Foreseeing from small pieces where a 2-RDM bound needs help: 6 electrons in 6 orbitals of the acetaldehyde enolate with its C1–C2 bond stretched to 1.60 Å

The acetaldehyde enolate (C₂H₃O⁻, SMILES C=C[O-], with its heavy atoms numbered from the left), with its C1–C2 bond stretched from 1.35 to 1.60 Å. Bond lengths in Å: C2–O 1.26; C2–H6 1.14. We keep 6 electrons in 6 localized RHF/cc-pVDZ orbitals, and freeze the other 18. Filled in the mean field: 1 = σ(C2–H6), 2 = π(C2–O), 3 = σ(C1–C2). Empty: 4 = σ*(C1–C2), 5 = π*(C1–C2–O), 6 = σ*(C2–H6).

H = Σ h_pq E_pq + ½ Σ (pq|rs)(E_pq E_rs − δ_qr E_ps), where E_pq = a_p†a_q + b_p†b_q, and a and b annihilate up and down electrons. Our bounds are for this finite model, defined by these rounded integrals, with h_pq = h_qp, (pq|rs) = (qp|rs) = (rs|pq) and all others zero. Repulsion integrals under 10 were replaced by their mean field. All energies are in millihartree.
h11 = −2540, h22 = −2132, h33 = −2517, h44 = −1672, h55 = −1968, h66 = −1774, h13 = −156, h14 = 17, h16 = −299, h25 = 135, h34 = 309, h36 = −18, h46 = −4
(11|11) = 686, (11|22) = 319, (11|33) = 384, (11|44) = 386, (11|55) = 415, (11|66) = 621, (22|22) = 627, (22|33) = 310, (22|44) = 323, (22|55) = 439, (22|66) = 346, (33|33) = 674, (33|44) = 617, (33|55) = 452, (33|66) = 406, (44|44) = 616, (44|55) = 460, (44|66) = 410, (55|55) = 491, (55|66) = 433, (66|66) = 617
(13|13) = 13, (14|14) = 17, (15|15) = 28, (16|16) = 151, (25|25) = 107, (34|34) = 150, (35|35) = 25, (36|36) = 21, (45|45) = 31, (46|46) = 24, (56|56) = 23
(11|13) = 21, (11|14) = 12, (11|25) = −66, (11|34) = −89, (11|36) = 37, (11|46) = −13, (22|14) = 12, (22|16) = 63, (22|25) = 119, (22|34) = −63, (22|36) = −12, (22|46) = 37, (33|13) = 14, (33|14) = −35, (33|16) = 92, (33|25) = −73, (33|34) = −17, (33|36) = −16, (44|14) = −28, (44|16) = 97, (44|25) = −67, (44|36) = −16, (55|13) = 15, (55|16) = 101, (55|25) = −27, (55|34) = −70, (55|46) = 16, (66|13) = 15, (66|14) = 12, (66|16) = 22, (66|25) = −59, (66|34) = −103, (66|36) = 25
(12|15) = −13, (12|56) = −10, (13|14) = −10, (13|16) = 16, (13|34) = −16, (13|36) = 12, (13|46) = −10, (14|16) = −11, (14|46) = 14, (15|35) = 14, (15|45) = −13, (15|56) = 23, (16|25) = −24, (16|34) = −41, (16|46) = 16, (23|35) = −10, (24|45) = −10, (25|34) = 18, (34|46) = −14, (35|45) = −18, (35|56) = 11, (36|46) = −18

We want to raise a lower bound on the energy E of the lowest singlet. In a large molecule, trying every condition would be too slow. Can small pieces of it, as in the method of increments, tell us which to add? The variational 2-RDM (two-electron reduced density matrix) lower bound, or bootstrap, is a semidefinite program. Its unknowns are the one- and two-body moments (expectation values), and it minimizes ⟨H⟩ under conditions that the true state meets. The moments that it finds, the minimizer, need not be those of any state. They can be taken real, and averaged over spin rotations and the changes of orbitals' signs that leave H unchanged. We start with the sum rules ⟨N⟩ = 6, ⟨E_pq N⟩ = 6⟨E_pq⟩ and ⟨S²⟩ = 0, and with ⟨O†O⟩ ≥ 0 for every O that removes two electrons (the P condition), adds two (Q) or moves one (G). At each step we try several further conditions, and keep the cheapest that gains at least half as much as the best.

For orbital 1, say, α1 = a1†a1, β1 = b1†b1, α1′ = 1 − α1, n1 = E11, and m1 = 2 − n1. A configuration lists the number of electrons in each orbital. The upper bound comes from a truncated configuration-interaction (CI) trial state, here multireference CISD (up to two electrons moved from 222000 or 202020), at −8409.292. Its main configurations, with their weights rounded down, are 222000 96.8%, 202020 1.1%, 022002 0.77%, 220200 0.72%, 212010 0.14%, 121101 0.11%. We build several such states with the help of full CI, which is affordable here, and pick one with a small error. Full CI also guides the search, by showing how much is left to gain. Numbers are computed in floating point unless they are called proved. Proved bounds are rounded outwards. Unproved energies and gains can be off by 1 in their last digit, as we round them so that they add up. Working uses the printed numbers, an expectation value given without working uses the unrounded moments, and a 0 may be a small number rounded.

We group each empty orbital with the filled one with which it has the largest exchange integral (pq|pq), which gives {1,6}, {2,5} and {3,4}. A piece is a few of these groups, with the other orbitals frozen at their mean-field occupations. P, Q and G are exact for two electrons or two holes, so the error starts with pairs of groups. We compare them with the lowest singlet of each such piece that has two to four empty orbitals.
piece | filled orbitals | largest integral that excites both | gap
{1,2,5,6} | σ(C2–H6) and π(C2–O) | (16|25) = −24 | 0.692
{1,3,4,6} | σ(C2–H6) and σ(C1–C2) | (16|34) = −41 | 0.501
{2,3,4,5} | π(C2–O) and σ(C1–C2) | (25|34) = 18 | 0.462
If these errors simply added, the whole bound's would be 1.655.

Step 1. P, Q and G give −8412.962, which leaves a gap of 3.670. We show a few of the moments, rounded, in units of 10⁻⁴. We mostly pick ones that differ a lot from the trial state's, or that a test below depends on.
moment | meaning | trial state | minimizer
m2m3 | holes in π(C2–O) times holes in σ(C1–C2) | 7 | 231
m3n4 | holes in σ(C1–C2) times electrons in σ*(C1–C2) | 310 | 361
m3n5 | holes in σ(C1–C2) times electrons in π*(C1–C2–O) | 18 | 250
n5n6 | electrons in π*(C1–C2–O) times electrons in σ*(C2–H6) | 12 | 189
E43² | a pair from σ(C1–C2) to σ*(C1–C2) | −1695 | −1803
E61² | a pair from σ(C2–H6) to σ*(C2–H6) | −1750 | −1844
E64n5 | an electron from σ*(C1–C2) to σ*(C2–H6), times electrons in π*(C1–C2–O) | 0 | 116
Against the trial state, the minimizer changes the terms of H that move no electrons by +6.18. Among the others, it saves most on moving a pair from σ(C1–C2) to σ*(C1–C2) (−1.62), then a pair from σ(C2–H6) to σ*(C2–H6) (−1.42), then a pair from π(C2–O) to π*(C1–C2–O) (−1.06).
With K = n4 + n5 + n6 electrons excited, ⟨K(K − 1)⟩/⟨K⟩ would be 1 for double excitations alone. It is 1.00 in the trial state and 2.19 in the minimizer, whose excitations come in larger bunches.

To find the numbered tests, we scan thousands of simple inequalities at the minimizer, and pick a few that it breaks, favouring short ones with a large estimated gain.

Erdahl's T1 condition is ⟨O†O + OO†⟩ ≥ 0 for any sum O of products of three annihilators. The three-body terms cancel.
(1) This tests the amplitude for moving an electron from σ*(C1–C2) to σ*(C2–H6) with the T1 operators u = a3a4b5 and v = a3b5a6, writing (u,v) for ⟨u†v + vu†⟩.
(u,u) = ⟨α3α4β5 + α3′α4′β5′⟩ = ⟨α3′ − α3′α4 − α3′β5 + α4β5⟩ = 99 − 94 − 62 + 43 = −14, which is already impossible
(v,v) = ⟨α3β5α6 + α3′β5′α6′⟩ = ⟨α3′ − α3′β5 − α3′α6 + β5α6⟩ = 99 − 62 − 28 + 48 = 57
(u,v) = ⟨a6†a4α3′ − a6†a4β5⟩ = −2 − 28 = −30
For O = 3u + v, (O,O) = 9(−14) + 57 + 6(−30) = −249, which is impossible. The trial state gives 87.

(2) X = α4 + β5 − α3′ takes integer values, so X(X − 1) ≥ 0.
⟨½X(X − 1)⟩ = ⟨α3′ − α3′α4 − α3′β5 + α4β5⟩ = 99 − 94 − 62 + 43 = −14, which is impossible. The trial state gives 1.1.

T2 is like T1, but for products of a creator followed by two annihilators. Braces limit O to some orbitals. Doublet or quartet limits O to that spin. We can ask that a few orbitals have a positive reduced density matrix, with only the electron numbers and spins that the other orbitals can complete. Its higher moments are new unknowns, shared with any other condition on those orbitals.
A condition's cost is its number of Lagrange multipliers: one for an equation or inequality, and r(r + 1)/2 for each spin block with r rows, which makes 2034 for P, Q and G. Its gain is the rise in the bound when we add it and solve again. Its gain in its piece is defined in the same way, for the piece made of its own orbitals, with the conditions kept so far that lie there.
condition | cost | gain in its piece | gain
T1 on {1,2,5,6} | 220 | 0.676 | 0.596
quartet T2 on {1,3,4,6} | 300 | 0.471 | 0.938
quartet T2 on {2,3,4,5} | 300 | 0.449 | 0.566
density matrix of {1,2,5,6} | 860 | 0.692 | 0.930
density matrix of {1,3,4,6} | 860 | 0.501 | 1.451
density matrix of {2,3,4,5} | 860 | 0.462 | 0.966
We keep quartet T2 on {1,3,4,6}, and the gap falls to 2.732.

Step 2.
moment | meaning | trial state | minimizer
m2m3 | holes in π(C2–O) times holes in σ(C1–C2) | 7 | 230
m2n6 | holes in π(C2–O) times electrons in σ*(C2–H6) | 12 | 148
m3n5 | holes in σ(C1–C2) times electrons in π*(C1–C2–O) | 18 | 243
E61² | a pair from σ(C2–H6) to σ*(C2–H6) | −1750 | −1859
E64m2 | an electron from σ*(C1–C2) to σ*(C2–H6), times holes in π(C2–O) | 0 | 131
⟨K(K − 1)⟩/⟨K⟩ is 2.03, against 1.00 in the trial state.

The negative eigenvalues of the whole T1 matrix, over spin orbitals, add up to −1066 in those units, with most weight on products of the orbitals 345 (16%), 126 (15%), 156 (6%) and 224 (6%). Those of T2 add up to −5084, led by 5†24 (5%), 2†35 (4%), 5†16 (4%) and 5†26 (4%).

(3) This tests the amplitude for moving an electron from σ*(C1–C2) to σ*(C2–H6) with the T2 operators u = b2†a3a4 and v = b2†a3a6.
(u,u) = ⟨β2′α3α4 + β2α3′α4′⟩ = ⟨α3′ − β2′α3′ + β2′α4 − α3′α4⟩ = 96 − 59 + 45 − 92 = −10, which is already impossible
(v,v) = ⟨β2′α3α6 + β2α3′α6′⟩ = ⟨α3′ − β2′α3′ + β2′α6 − α3′α6⟩ = 96 − 59 + 37 − 14 = 60
(u,v) = ⟨a6†a4β2′ − a6†a4α3′⟩ = 32 − 0 = 32
For O = 3u − v, (O,O) = 9(−10) + 60 − 6(32) = −222, which is impossible. The trial state gives 114.

(4) This tests the amplitude for moving an electron from σ*(C1–C2) to σ*(C2–H6) with the T1 operators u = a1a2a6 and v = a1a2a4.
(u,u) = ⟨α1α2α6 + α1′α2′α6′⟩ = ⟨α6 + α1′α2′ − α1′α6 − α2′α6⟩ = 102 + 28 − 101 − 37 = −8, which is already impossible
(v,v) = ⟨α1α2α4 + α1′α2′α4′⟩ = ⟨α4 + α1′α2′ − α1′α4 − α2′α4⟩ = 93 + 28 − 14 − 46 = 61
(u,v) = ⟨a6†a4 − a6†a4α1′ − a6†a4α2′⟩ = −8 − (−8) − 34 = −34
For O = 3u + v, (O,O) = 9(−8) + 61 + 6(−34) = −215, which is impossible. The trial state gives 85.

T2′ extends T2 by letting each of its two squares add its own single annihilators, on any of the same orbitals, to O.
condition | cost | gain in its piece | gain
quartet T2 on {1,2,5,6} | 300 | 0.676 | 0.617
quartet T2 on {2,3,4,5} | 300 | 0.449 | 0.444
density matrix of {1,2,5,6} | 860 | 0.692 | 0.987
density matrix of {1,3,4,6} | 860 | 0.030 | 0.513
T2′ on {1,3,4,6} | 2928 | 0.030 | 0.270
T2′ on {2,3,4,5} | 2928 | 0.462 | 0.512
We keep quartet T2 on {1,2,5,6}, and the gap falls to 2.115.

Step 3.
moment | meaning | trial state | minimizer
m2m3 | holes in π(C2–O) times holes in σ(C1–C2) | 7 | 251
n4n5 | electrons in σ*(C1–C2) times electrons in π*(C1–C2–O) | 7 | 250
E43² | a pair from σ(C1–C2) to σ*(C1–C2) | −1695 | −1797
E61² | a pair from σ(C2–H6) to σ*(C2–H6) | −1750 | −1857
E64m2 | an electron from σ*(C1–C2) to σ*(C2–H6), times holes in π(C2–O) | 0 | 117
⟨K(K − 1)⟩/⟨K⟩ is 2.01, against 1.00 in the trial state.

(5) This tests the amplitude for moving an electron from σ*(C1–C2) to σ*(C2–H6) with the T2 operators u = b2†a3a4, v = b2†a3a6 and w = b2†a1a4.
(u,u) = ⟨β2′α3α4 + β2α3′α4′⟩ = ⟨α3′ − β2′α3′ + β2′α4 − α3′α4⟩ = 96 − 64 + 60 − 92 = 0
(v,v) = ⟨β2′α3α6 + β2α3′α6′⟩ = ⟨α3′ − β2′α3′ + β2′α6 − α3′α6⟩ = 96 − 64 + 21 − 13 = 40
(w,w) = ⟨α1β2′α4 + α1′β2α4′⟩ = ⟨α1′ − α1′β2′ − α1′α4 + β2′α4⟩ = 103 − 23 − 13 + 60 = 127
(u,v) = ⟨a6†a4β2′ − a6†a4α3′⟩ = 29 − (−1) = 30
(u,w) = ⟨−a3†a1 + a3†a1β2′ + a3†a1α4⟩ = −10 + (−18) + 4 = −24
(v,w) = ⟨a3†a6†a4a1⟩ = 34
For O = 4u − 2v + w, (O,O) = 16(0) + 4(40) + 127 − 16(30) + 8(−24) − 4(34) = −521, which is impossible. The trial state gives 328.

condition | cost | gain in its piece | gain
T1 on {1,2,5,6} | 220 | 0.000 | 0.035
quartet T2 on {2,3,4,5} | 300 | 0.449 | 0.350
density matrix of {1,2,5,6} | 860 | 0.016 | 0.370
density matrix of {1,3,4,6} | 860 | 0.030 | 0.489
density matrix of {2,3,4,5} | 860 | 0.462 | 0.714
T2′ on {1,2,5,6} | 2928 | 0.016 | 0.068
T2′ on {1,3,4,6} | 2928 | 0.030 | 0.235
We keep the density matrix of {2,3,4,5}, and the gap falls to 1.401.

Step 4. The unit is now 10⁻⁵.
moment | meaning | trial state | minimizer
m1m2 | holes in σ(C2–H6) times holes in π(C2–O) | 124 | 674
m2n4 | holes in π(C2–O) times electrons in σ*(C1–C2) | 70 | 204
m3n4 | holes in σ(C1–C2) times electrons in σ*(C1–C2) | 3099 | 3348
n5n6 | electrons in π*(C1–C2–O) times electrons in σ*(C2–H6) | 125 | 715
E61² | a pair from σ(C2–H6) to σ*(C2–H6) | −17505 | −18319
Against the trial state, the minimizer changes the terms of H that move no electrons by +3.49. Among the others, it saves most on moving a pair from σ(C2–H6) to σ*(C2–H6) (−1.23), then a pair from σ(C1–C2) to σ*(C1–C2) (−0.94), then two electrons from σ(C2–H6) and σ(C1–C2) to π*(C1–C2–O) (−0.48).
⟨K(K − 1)⟩/⟨K⟩ is 1.31, against 1.00 in the trial state.

The negative eigenvalues of T1 add up to −2703, led by 156 (15%), 234 (10%), 345 (9%) and 126 (8%). Those of T2 add up to −11448, led by 2†16 (6%), 2†34 (4%), 1†25 (4%) and 5†25 (3%).

(6) This tests the amplitude for moving an electron from σ*(C1–C2) to σ*(C2–H6) with the T1 operators u = a2a3a4, v = a1a2a4 and w = a2a3a6.
(u,u) = ⟨α2α3α4 + α2′α3′α4′⟩ = ⟨α4 + α2′α3′ − α2′α4 − α3′α4⟩ = 894 + 43 − 51 − 876 = 10
(v,v) = ⟨α1α2α4 + α1′α2′α4′⟩ = ⟨α4 + α1′α2′ − α1′α4 − α2′α4⟩ = 894 + 146 − 134 − 51 = 855
(w,w) = ⟨α2α3α6 + α2′α3′α6′⟩ = ⟨α6 + α2′α3′ − α2′α6 − α3′α6⟩ = 976 + 43 − 148 − 126 = 745
(u,v) = ⟨a3†a1α2′ − a3†a1α4⟩ = −47 − 43 = −90
(u,w) = ⟨a6†a4 − a6†a4α2′ − a6†a4α3′⟩ = −91 − 54 − (−13) = −132
(v,w) = ⟨−a3†a6†a4a1⟩ = −327
For O = 6u + v + w, (O,O) = 36(10) + 855 + 745 + 12(−90) + 12(−132) + 2(−327) = −1358, which is impossible. The trial state gives 253.

condition | cost | gain in its piece | gain
T1 on {2,3,4,5} | 220 | 0.000 | 0.000
density matrix of {1,3,4,6} | 860 | 0.030 | 0.494
T2′ on {1,2,5,6} | 2928 | 0.016 | 0.021
We keep the density matrix of {1,3,4,6}, and the gap falls to 0.907.

At three of the four steps, a condition with the largest gain in its piece also gained most in the whole. These four additions cost 2320. Leaving out each addition in turn would lose 0.000, 0.472, 0.719 and 0.494. So quartet T2 on {1,3,4,6} could now be dropped. For comparison, P, Q and G would leave 0.916 with all of T1 at a cost of 2695, or 0.489 with all of T2′ at a cost of 30201.

For the conditions that we kept, the Lagrange multipliers write H as a constant plus terms with nonnegative expectation values (a sum-of-squares certificate, too long to print). Rounding them and the trial state, checking in exact arithmetic and rounding the result outwards proves −8410.199 ≤ E ≤ −8409.291.
Evaluating the certificate in the trial state shows where the remaining gap is, rounded so as to add up: 0.067 in P, 0.107 in Q, 0.439 in G, 0.105 in quartet T2 on {1,2,5,6}, 0.099 in the density matrix of {2,3,4,5} and 0.090 in the density matrix of {1,3,4,6}. The other condition has under 0.001. Full CI gives −8409.742, so 0.450 of the gap is the trial state's own error.